The third gap of the optical superlattice −4 cos 4x + 3 cos 6x

An atom on the infinite line has H = −d²/dx² + V with V = −4 cos 4x + 3 cos 6x, of period π, in recoil units. Bound the gap between bands 3 and 4.

Bounds are rounded outwards (lower ones down, upper ones up). Percentages, and bounds on the gap for this V, come from the printed numbers.

V is even, so by Floquet theory gap n lies between the levels aₙ and bₙ that grow out of cos nx and sin nx. Here they are a₃ and b₃, of antiperiod π. Adding the amplitudes gives V ≥ v = −7.

a₃ is the second level among cos x, cos 3x, cos 5x, …, where
V cos x = −2 cos 3x − 0.5 cos 5x + 1.5 cos 7x
V cos 3x = −2 cos x + 1.5 cos 3x − 2 cos 7x + 1.5 cos 9x
V cos 5x = −0.5 cos x − 2 cos 9x + 1.5 cos 11x
Twice the mean of f(H − E)g, for f and g up to cos 5x, is the matrix

  [1 − E, −2, −0.5]
  [−2, 10.5 − E, 0]
  [−0.5, 0, 25 − E]

At E = 10.91 its pivots in Gaussian elimination (exact in sign) are −9.91, −0.00637 and 15.7. As two are negative, min–max gives a₃ < 10.91. On the omitted waves H − E ≥ q² + v − E, where q ≥ 7 is the wave number. So the Schur complement is at least the matrix minus Σ uuᵀ/(q² + v − E), with u each wave's column of couplings. For the lower bound take E = 10.7:

omitted | u | denominator
cos 7x | (1.5, −2, 0) | 49 − 7 − 10.7 = 31.3
cos 9x | (0, 1.5, −2) | 81 − 7 − 10.7 = 63.3
cos 11x | (0, 0, 1.5) | 121 − 7 − 10.7 = 103.3

The entries that change are
(1, 1): −9.7 − 2.25/31.3 ≈ −9.77188
(1, 2): −2 + 3/31.3 ≈ −1.90415
(2, 2): −0.2 − 4/31.3 − 2.25/63.3 ≈ −0.36334
(2, 3): 0 + 3/63.3 ≈ 0.04739
(3, 3): 14.3 − 4/63.3 − 2.25/103.3 ≈ 14.21503

The pivots become −9.77, 0.00770 and 11.5. As only one is negative, a₃ ≥ 10.7.

b₃ is the second level among sin x, sin 3x, sin 5x, …, where
V sin x = 2 sin 3x − 3.5 sin 5x + 1.5 sin 7x
V sin 3x = 2 sin x − 1.5 sin 3x − 2 sin 7x + 1.5 sin 9x
V sin 5x = −3.5 sin x − 2 sin 9x + 1.5 sin 11x
Up to sin 5x the matrix is

  [1 − E, 2, −3.5]
  [2, 7.5 − E, 0]
  [−3.5, 0, 25 − E]

At E = 8.02 its pivots are −7.02, 0.0498 and −1.24. As two are negative, b₃ < 8.02. For the lower bound take E = 7.91:

omitted | u | denominator
sin 7x | (1.5, −2, 0) | 49 − 7 − 7.91 = 34.09
sin 9x | (0, 1.5, −2) | 81 − 7 − 7.91 = 66.09
sin 11x | (0, 0, 1.5) | 121 − 7 − 7.91 = 106.09

The entries that change are
(1, 1): −6.91 − 2.25/34.09 ≈ −6.97600
(1, 2): 2 + 3/34.09 ≈ 2.08800
(2, 2): −0.41 − 4/34.09 − 2.25/66.09 ≈ −0.56138
(2, 3): 0 + 3/66.09 ≈ 0.04539
(3, 3): 17.09 − 4/66.09 − 2.25/106.09 ≈ 17.00827

The pivots become −6.98, 0.0636 and 2.97. As only one is negative, b₃ ≥ 7.91.

So 2.68 ≤ a₃ − b₃ ≤ 3. With other numbers of waves in each sector:

waves | b₃ | a₃ | uncertainty/gap | time
2 | [7.88, 8.07] | [10.70, 10.91] | 14% | 2 ms
3 | [7.919, 8.017] | [10.70, 10.91] | 11% | 2 ms
4 | [7.931, 7.959] | [10.735, 10.771] | 2.3% | 2 ms
5 | [7.933693, 7.933754] | [10.73862, 10.73892] | 0.013% | 2 ms
6 | [7.933693, 7.933754] | [10.73863, 10.73876] | 0.0068% | 7 ms
7 | [7.9336960, 7.9336998] | [10.7386423, 10.7386481] | 0.00034% | 2 ms

The gap therefore lies in [2.8049425, 2.8049521].

Perturbatively, a₃ − b₃ is about twice the amplitude for scattering from wave number −3 to 3. Keeping only forward steps:
−3 → 3: 1.5
Twice that is about 3.00, which is 1.07 times the true value.

Changing one amplitude:

amplitude of cos 6x | a₃ − b₃
−3 | [−2.81, −2.80]
0 | 0, as the period shortens
1.5 | [1.40, 1.41]
3 | [2.80, 2.81]
6 | [5.60, 5.61]
9 | [8.40, 8.41]